Temple's bound or Lehmann's? 6 electrons in 6 orbitals of FeCl₃⁻ with its Fe–Cl2, Fe–Cl3 and Fe–Cl4 bonds stretched to 3.80 Å

FeCl₃⁻, trigonal planar at the metal, with its Fe–Cl2, Fe–Cl3 and Fe–Cl4 bonds stretched from 2.20 to 3.80 Å. It lies in the xz plane. We keep 6 electrons in 6 localized ROHF/def2-SVP orbitals of the quintet, and freeze the other 72. Filled in the mean field: 1 = pz(Cl2). Half filled: 2 = d(Fe), 3 = dxy(Fe), 4 = dxz(Fe), 5 = d′(Fe). Empty: 6 = s(Fe).
H = Σ h_pq E_pq + ½ Σ (pq|rs) (E_pq E_rs − δ_qr E_ps), where E_pq = a†_p↑ a_q↑ + a†_p↓ a_q↓. It is defined by these rounded integrals, in millihartree, with h_pq = h_qp and (pq|rs) = (qp|rs) = (rs|pq). Any others are small, and are set to zero.
h11 = −1347, h22 = −3692, h33 = −3664, h44 = −3665, h55 = −3579, h66 = −1493, h12 = −41, h15 = 43, h16 = 138, h25 = 6, h26 = −3, h56 = −21
(11|11) = 430, (11|22) = 172, (11|33) = 171, (11|44) = 173, (11|55) = 173, (11|66) = 180, (22|22) = 946, (22|33) = 895, (22|44) = 892, (22|55) = 857, (22|66) = 295, (33|33) = 944, (33|44) = 871, (33|55) = 866, (33|66) = 295, (44|44) = 945, (44|55) = 870, (44|66) = 294, (55|55) = 938, (55|66) = 294, (66|66) = 216
(16|16) = 44, (23|23) = 25, (24|24) = 27, (25|25) = 42, (26|26) = 4, (34|34) = 37, (35|35) = 37, (36|36) = 4, (45|45) = 36, (46|46) = 4, (56|56) = 5
(11|12) = −4, (11|16) = 90, (11|26) = −4, (11|56) = 4, (22|12) = 12, (22|15) = −11, (22|16) = −58, (22|56) = 6, (33|12) = 11, (33|15) = −11, (33|16) = −58, (33|25) = 17, (33|56) = 5, (44|12) = 12, (44|15) = −12, (44|16) = −58, (44|25) = −20, (44|56) = 6, (55|12) = 11, (55|15) = −12, (55|16) = −58, (55|56) = 7, (66|16) = −17
(23|35) = −9, (24|45) = 10

The aim is a narrow proved window on the lowest quintet level of one symmetry. The exact low levels and their states were computed first, by diagonalization. No proof relies on them, but they were used to pose the problem, and help to choose the symmetry, where to start, which bounds to try or keep and when to stop. A ket such as |uduuuu⟩ is the normalized, spin-adapted configuration with those occupations n1, n2, …, where u and d are single electrons that raise and lower the running spin by ½ (Condon–Shortley phases, creators in orbital order). Numbers are shown rounded, so 0.00 need not be exactly zero, and bounds are rounded outwards. Any number whose inputs aren't all shown comes from unrounded values, and a list of the lowest or largest may stop within a tie.

Setting up
Every term of H conserves the parity of n3 and of n4. E₁ ≤ E₂ ≤ … are the levels of H on the 17 quintet configurations of 6 electrons with n3 odd and n4 odd.
Measure energies from ⟨2uuuu0|H|2uuuu0⟩ = −10439. The mean field of |2uuuu0⟩, F_pq = h_pq + Σ_r n_r [(pq|rr) − ½(pr|rq)], has F11 = −228, F22 = −278, F33 = −267.5, F44 = −263.5, F55 = −228.5, F66 = −7.5 and F26 = −11, with the rest at most 7.5 in size.
The lowest diagonal energies:
  |2uuuu0⟩ at 0
  ⟨uduuuu|H|uduuuu⟩ = F66 − F11 − (11|66) + ½(16|16) + ½(23|23) + ½(24|24) + ½(25|25) − ½(36|36) − ½(46|46) − ½(56|56) = −7.5 + 228 − 180 + ½·44 + ½·25 + ½·27 + ½·42 − ½·4 − ½·4 − ½·5 = 103 (pz(Cl2) → s(Fe))
  ⟨uuuuud|H|uuuuud⟩ = F66 − F11 − (11|66) + 1.2(16|16) + 0.7(26|26) + 0.7(36|36) + 0.7(46|46) + 0.7(56|56) = −7.5 + 228 − 180 + 1.2·44 + 0.7·4 + 0.7·4 + 0.7·4 + 0.7·5 = 105.2
  |uuduuu⟩ at 141

A trial state for E₁
Let ψ be the normalized lowest state in a trial space of selected configurations, with the mean μ (an upper bound), the residual r = (H − μ)ψ and the variance σ² = |r|². Select |2uuuu0⟩. Then μ = 0.0 and σ² = 2115. Adding a configuration f, with residual r and Δ = H_ff − μ, should lower μ by the second-order gain √(Δ²/4 + r²) − Δ/2 ≈ r²/Δ. Each addition cancels its share of σ², but brings new residuals.
Candidates to add:
  |20uuuu⟩: r = 11, Δ = 491, gain 0.25, share 6%
  |0uuuu2⟩ (pz(Cl2)² → s(Fe)²): r = 44, Δ = 455, gain 4.2, share 92%
Add |0uuuu2⟩, the best one of these for μ. Then μ = −4.2 and σ² = 234. Instead, |20uuuu⟩ gives μ = −0.2, σ² = 1990. If the first level is E and the second is at least β > μ, then ⟨(H − E)(H − β)⟩ ≥ 0 gives Temple's bound E ≥ μ − σ²/(β − μ), whose last term is the loss.

How many states to follow
The eigenvalues θ₁ ≤ θ₂ ≤ … of H in a trial space of selected configurations (Ritz values) bound the levels from above. Their unit vectors φ_k, with the largest coefficient positive, have residuals r_k = (H − θ_k)φ_k outside that space. Select |2uuuu0⟩, |uduuuu⟩, |uuuuud⟩, |u2uu0u⟩, |0uuuu2⟩, |uuduuu⟩, |uuuduu⟩ and |uuuudu⟩. Their matrix's lower triangle:
  |2uuuu0⟩: 0
  |uduuuu⟩: −2.8, 103
  |uuuuud⟩: −4.4, 31, 105.2
  |u2uu0u⟩: 0, −1.4, 0, 179
  |0uuuu2⟩: 44, −78.5, −121.6, 0, 455
  |uuduuu⟩: −1.6, −30, 18, 8.2, −45, 141
  |uuuduu⟩: −1.2, −22.5, 12.6, −10.68, −32, −21.2, 158.25
  |uuuudu⟩: −0.89, −26.9, 8.8, 3.4, −25, −11, −6.8, 183
The lowest Ritz values are −5.3, 41.2, 70.6, 153.2 and 161.9, and |r₁|² = 182. As no β can pass θ₂, Temple's bound for φ₁ must lose at least 182/46.5 = 3.9. Lehmann's bound is Temple's for m states at once. If level m + 1 is at least β > θ_m, then levels 1 to m are at least the eigenvalues, in order, of the matrix L_kl = θ_k δ_kl − r_k·r_l/√((β − θ_k)(β − θ_l)).
Up to E₅, the exact levels have gaps of over 25 above E₁, E₂ and E₃. A proof was sought for each. To show Lehmann's bound, the gap above E₃ was picked, by comparing the results for two or more states, leaving out any that needed a longer proof. So follow three states.

A lower bound on E₄
The bootstrap with a penalty was tried first, without success. Gershgorin's theorem, with positive weights w, comes from a square (w_g c_f ± w_f c_g)² in the amplitudes of each two coupled configurations. Outside a chosen model space, it puts H above the diagonal matrix G_f = H_ff − R_f/w_f, with R_f = Σ |H_fg| w_g over the others outside. If the model space has m configurations, then by min-max level m + 1 is at least the lowest row G_f.
Take |2uuuu0⟩, |uduuuu⟩ and |uuuuud⟩ as the model space. Equal weights give:
  |uuduuu⟩: 141 − (45.3 to |0uuuu2⟩ + 21.2 to |uuuduu⟩ + 11 to |uuuudu⟩ + 24.9 to 6 others) = 38.6
  |uuuduu⟩: 158 − (32 to |0uuuu2⟩ + 21 to |uuduuu⟩ + 12 to |u0uu2u⟩ + 25 to 6 others) = 68
The other 12 rows are at least 89. So E₄ ≥ 38. No weights can lift every row above a configuration's second-order energy, the lowest root of t = H_ff − Σ H_fg²/(H_gg − t), since each neighbour g needs w_g ≥ |H_fg| w_f/(H_gg − t). The lowest root, for |uuduuu⟩, is t = 141 − 21²/(158 − t) − 45²/(455 − t) − 11²/(183 − t) − … = 120. The true limit for weights is 108 (computed), the lowest level outside the model space if every coupling is made negative. To reach a target t, start at w = 1 and keep raising each weight to the first whole number above R_f/(H_ff − t).
Take the target t = 105, which bisection finds to be the highest multiple of 5 that weights of up to 99 reach. Three rows fall short, needing 102/36 = 2.8 for |uuduuu⟩, 90/53 = 1.7 for |uuuduu⟩ and 89/74 = 1.2 for |u2uu0u⟩. The weights settle at 22 for |uuduuu⟩; 16 for |uuuduu⟩; 9 for |u2uu0u⟩; 7 for |uuuudu⟩; 5 for |u0uu2u⟩ and |0uuuu2⟩; 2 for |u2uuu0⟩; 1 elsewhere. For example:
  |uuduuu⟩: 141 − (21.2·16 to |uuuduu⟩ + 45.3·5 to |0uuuu2⟩ + 194 to 7 others)/22 = 106
  |uuuduu⟩: 158 − (21·22 to |uuduuu⟩ + 32·5 to |0uuuu2⟩ + 214 to 7 others)/16 = 106
So E₄ ≥ 105.

Trial states for E₁
Select |2uuuu0⟩, |uduuuu⟩, |uuuuud⟩, |u2uu0u⟩, |0uuuu2⟩, |uuduuu⟩, |uuuduu⟩ and |uuuudu⟩, and follow three states. Then θ = (−5.3, 41.2, 70.6) and |r|² = (182, 285, 109). Here φ₁ = 0.98|2uuuu0⟩ − 0.13|0uuuu2⟩ − 0.08|uuuuud⟩ − 0.07|uduuuu⟩ + …; φ₂ = 0.73|uduuuu⟩ + 0.42|uuduuu⟩ − 0.34|uuuuud⟩ + 0.30|uuuduu⟩ + …; φ₃ = 0.89|uuuuud⟩ + 0.34|0uuuu2⟩ + 0.22|uduuuu⟩ + 0.14|2uuuu0⟩ + …. With β = 105, L11 = −5.324 − 182.2/110.3 = −6.98, L22 = 41.19 − 285/63.8 = 36.7, L33 = 70.588 − 108.5/34.41 = 67.435, L12 = 154/√(110.3·63.8) = 1.8, L13 = 63.7/√(110.3·34.41) = 1.03 and L23 = 25.9/√(63.8·34.41) = 0.55. Its eigenvalues give E₁ ≥ −7.07, E₂ ≥ 36.7 and E₃ ≥ 67.46. From here, aim for a window of at most 0.1 on E₁.
Large residuals:
  |2uuu0u⟩: H_ff = 450, r₁ = 4.9, r₂ = −0.73·6.4 − 0.23·10 − 0.42·3.7 − 0.30·2.6 + … = −9.0, r₃ = −2.3
  |20uuuu⟩: H_ff = 491, r₁ = 0.984·11 + 0.074·16 = 12, r₂ = −11, r₃ = −1.8
  |u2uuu0⟩: H_ff = 298, r₁ = −1.4, r₂ = −4.2, r₃ = 0.89·7.7 − 0.22·4.9 + 0.13·2.9 + 0.089·2.0 + … = 6.3
  |uuuu20⟩: H_ff = 353, r₁ = −3.4, r₂ = −4.3, r₃ = 0.89·7.67 − 0.076·6.3 − 0.14·3 = 5.9
This step's goal is to bring the window on E₁ below 0.092. Steps of fewer configurations were tried first, but the best of each size falls short of that. Add |2uuu0u⟩, |20uuuu⟩ and |uuuu20⟩, the best three of these for the window on E₁. Then θ = (−5.698, 40.683, 70.443) and |r|² = (5.18, 81.8, 76.7). With β = 105, L11 = −5.698 − 5.18/111 = −5.745, L22 = 40.683 − 81.8/64.3 = 39.41, L33 = 70.443 − 76.7/34.56 = 68.22, L12 = −13.8/√(111·64.3) = −0.16, L13 = 17.9/√(111·34.56) = 0.29 and L23 = 56.5/√(64.3·34.56) = 1.2. Its eigenvalues give E₁ ≥ −5.747, E₂ ≥ 39.36 and E₃ ≥ 68.27.

Result
Here φ₁ = 0.98|2uuuu0⟩ − 0.14|0uuuu2⟩ − 0.08|uduuuu⟩ − 0.07|uuuuud⟩ + …; φ₂ = 0.73|uduuuu⟩ + 0.42|uuduuu⟩ − 0.34|uuuuud⟩ + 0.30|uuuduu⟩ + …; φ₃ = 0.89|uuuuud⟩ + 0.34|0uuuu2⟩ + 0.22|uduuuu⟩ + 0.14|2uuuu0⟩ + ….
So E₁ lies in [−5.747, −5.698], a window of 0.049. Also E₂ lies in [39.36, 40.683] and E₃ lies in [68.27, 70.443]. Diagonalization gives E₁ = −5.710, E₂ = 40.45, E₃ = 70.17 and E₄ = 149 (computed). Even with the exact E₂ as β, Temple's bound for φ₁ would lose 5.18/46 = 0.11.